Frustrating spins 5/2 on a centred tetrahedron

All 5 sites have spin s = 5/2. H = Σ J Sᵢ·Sⱼ over 10 bonds:
J = 2 on 2–5, 3–5
J = 1 on 1–5, 4–5
J = x on 1–2, 1–3, 1–4, 2–3, 2–4, 3–4
As x rises from 0, bound the first point x* at which the ground state's total spin changes.

Bounds are rounded outwards (lower ones down, upper ones up), and the intercepts and slopes of the states' lines are rounded up. Percentages come from the printed bounds.

Write H = A + xB. For x ≤ 0, Lieb–Mattis applies to the sublattices {1,2,3,4} and {5}, of spins 4×5/2 = 10 and 5/2, so S = 15/2. Let E be the lowest energy with S = 15/2, and F that of the other 12 sectors. Certified diagonalization (<0.1 s) gives, at x = 0:
S | multiplets | energy ≥ | slope ⟨B⟩ ≤
7/2 | 120 | −32.236 | 3.404
9/2 | 115 | −34.529 | 10.343
11/2 | 100 | −36.861 | 18.303
13/2 | 79 | −39.221 | 27.276
15/2 | 56 | −41.602 | 37.258
17/2 | 35 | −29.124 | 37.076
19/2 | 20 | −15.022 | 36.988
21/2 | 10 | 0.753 | 37.018
The 5 sectors left out have energy ≥ −30.001.

Split B into solvable pieces, with S(…) summing spins:
  0.5 S(1,2,3,4)² ≥ 0
Subtract the squares' s(s+1) terms, 2×8.75 = 17.5. So B ≥ −17.5. By Weyl, F ≥ −39.221 − 17.5x while E's state at x = 0 gives E ≤ −41.601 + 37.258x, so x* ≥ 2.38/54.758 ≥ 0.0434.

E and F are concave, so they lie above their chords and below their states' lines ⟨A⟩ + x⟨B⟩. The spin holds while one of E's lines is under F's chords, and has changed once one of F's lines is under E's chords. A coarse scan first finds the spin changed at x = 0.5, so start there.
x = 0.5: E ≥ −23.04 with line −41.496 + 36.914x, and F ≥ −31.251 (S = 3/2) with line −27.499 − 7.499x.
  −41.601 + 37.258x minus F's chord is −2.38 at 0 and 8.279 at 0.5, so x* ≥ 0.5×2.38/10.659 ≥ 0.11.
  S = 13/2's line from x = 0, −39.22 + 27.276x, minus E's chord is 2.382 at 0 and −2.542 at 0.5, so x* ≤ 0.5×2.382/4.924 ≤ 0.25.
x = 0.2: E ≥ −34.159 with line −41.592 + 37.171x, and F ≥ −33.773 (S = 13/2) with line −39.212 + 27.198x.
  [0, 0.2] is safe: at worst, at 0.2, −34.157 < −33.773.
  −41.592 + 37.171x minus F's chord is −0.3848 at 0.2 and 8.2445 at 0.5, so x* ≥ 0.2 + 0.3×0.3848/8.6293 ≥ 0.213.
  −39.212 + 27.198x minus E's chord is 0.3866 at 0.2 and −2.573 at 0.5, so x* ≤ 0.2 + 0.3×0.3866/2.9596 ≤ 0.240.
x = 0.25: E ≥ −32.3004 with line −41.5857 + 37.1415x, and F ≥ −32.4134 (S = 13/2) with line −39.2061 + 27.1714x.
  −41.5857 + 37.1415x minus F's chord is −0.3844 at 0.2 and 0.113075 at 0.25, so x* ≥ 0.2 + 0.05×0.3844/0.497475 ≥ 0.2386.
  −39.2061 + 27.1714x minus E's chord is 0.38718 at 0.2 and −0.11285 at 0.25, so x* ≤ 0.2 + 0.05×0.38718/0.50003 ≤ 0.2388.

So 0.2386 ≤ x* ≤ 0.2388. The width is 0.084% of the lower end, and Weyl's bound reached 18% of that end. To first order in x, S = 13/2 would cross at (−39.221 + 41.602)/(37.258 − 27.276) ≈ 0.239. Classical spins start to cant near 0.250. Further diagonalization finds a ground state with S = 13/2 at x = 0.24; S = 3/2 or 5/2 (tied to rounding) at x = 0.5; S = 1/2 at x = 1, 1.5 and 2; S = 3/2 at x = 3 and 5; S = 5/2 at x = 10.